Temple and Schur bounds for Cu₄ as a cubane

All 4 sites are Cu²⁺ (s = 1/2). H = Σ J Sᵢ·Sⱼ over 6 bonds (model values, cm⁻¹):
J = 20 on 1–2, 1–4, 2–3
J = −20 on 1–3, 2–4
J = 16 on 3–4
Bound E(S), the lowest energy of total spin S, and find the ground state's spin.

Bounds are rounded outwards (lower ones down, upper ones up), and the terms of Schur's sum are rounded up. Errors and differences come from the printed numbers.

With S(…) summing spins, H is H₀ = −20 S₁·S₃ − 20 S₂·S₄ + 20 S(1,3)·S(2,4) plus V = −4 S₃·S₄. If S(1,3) and S(2,4) have spins a and b, H₀ has Kambe's levels ε = −20 a(a+1) − 20 b(b+1) + 10 S(S+1) + 30. Also −4 S₃·S₄ ≥ −4×(1/2)×(1/2) = −1.

By Weyl, a sector's nth level is at least its nth ε − 1; ρ is this bound for n = 2. Its first Kambe state has ⟨H⟩ = η ≥ E, where each bond of V adds J × projection factors × the dot product of the groups it joins. V's squared elements w to other states follow from 6j symbols, and only nonzero ones are listed. Temple gives E ≥ η − Σw/(ρ − η) if η < ρ. The Schur complement gives E ≥ L if L < ρ and Σ w/(ε − 1 − L) ≤ η − L.

S = 1, 3 multiplets: (a, b) = (1, 1) at ε = −30, (0, 1) at 10, (1, 0) at 10.
  η = −30 − 4×(1/2)×(1/2)×(−1) = −29, and ρ = 9.
  To (0, 1) at 10: w = 4²×1/8 = 2
  To (1, 0) at 10: w = 4²×1/8 = 2
  Temple: E ≥ −29 − 4/38 ≥ −29.1053.
  Schur: L = −29.105 works, as 2/38.105 + 2/38.105 ≤ 0.052487 + 0.052487 = 0.104974 ≤ 0.105.

S = 0, 2 multiplets: (a, b) = (1, 1) at ε = −50, (0, 0) at 30.
  η = −50 − 4×(1/2)×(1/2)×(−2) = −48, and ρ = 29.
  To (0, 0) at 30: w = 4²×3/16 = 3
  Temple: E ≥ −48 − 3/77 ≥ −48.0390.
  Schur: L = −48.039 works, as 3/77.039 ≤ 0.03895 ≤ 0.039.

Diagonalization certifies −29.09976 ≤ E(1) ≤ −29.09975. Errors from that upper end, relative to η − E ≈ −29 + 29.09975 = 0.09975, with Schur and Ritz keeping the lowest Kambe states exactly:
  Weyl: ≥ −31 (1905%)
  Temple: ≥ −29.1053 (5.6%)
  1 state: ≥ −29.105 (5.3%), ≤ −29 (100%)
Second-order perturbation theory, −29 − 2/40 − 2/40 ≈ −29.10000, is too low by 0.25% of η − E.

For other spins Weyl gives E(2) ≥ 9 from (1, 1). So S = 0 is lowest, by between −29.09976 + 48 = 18.90024 and −29.09975 + 48.039 = 18.93925 cm⁻¹.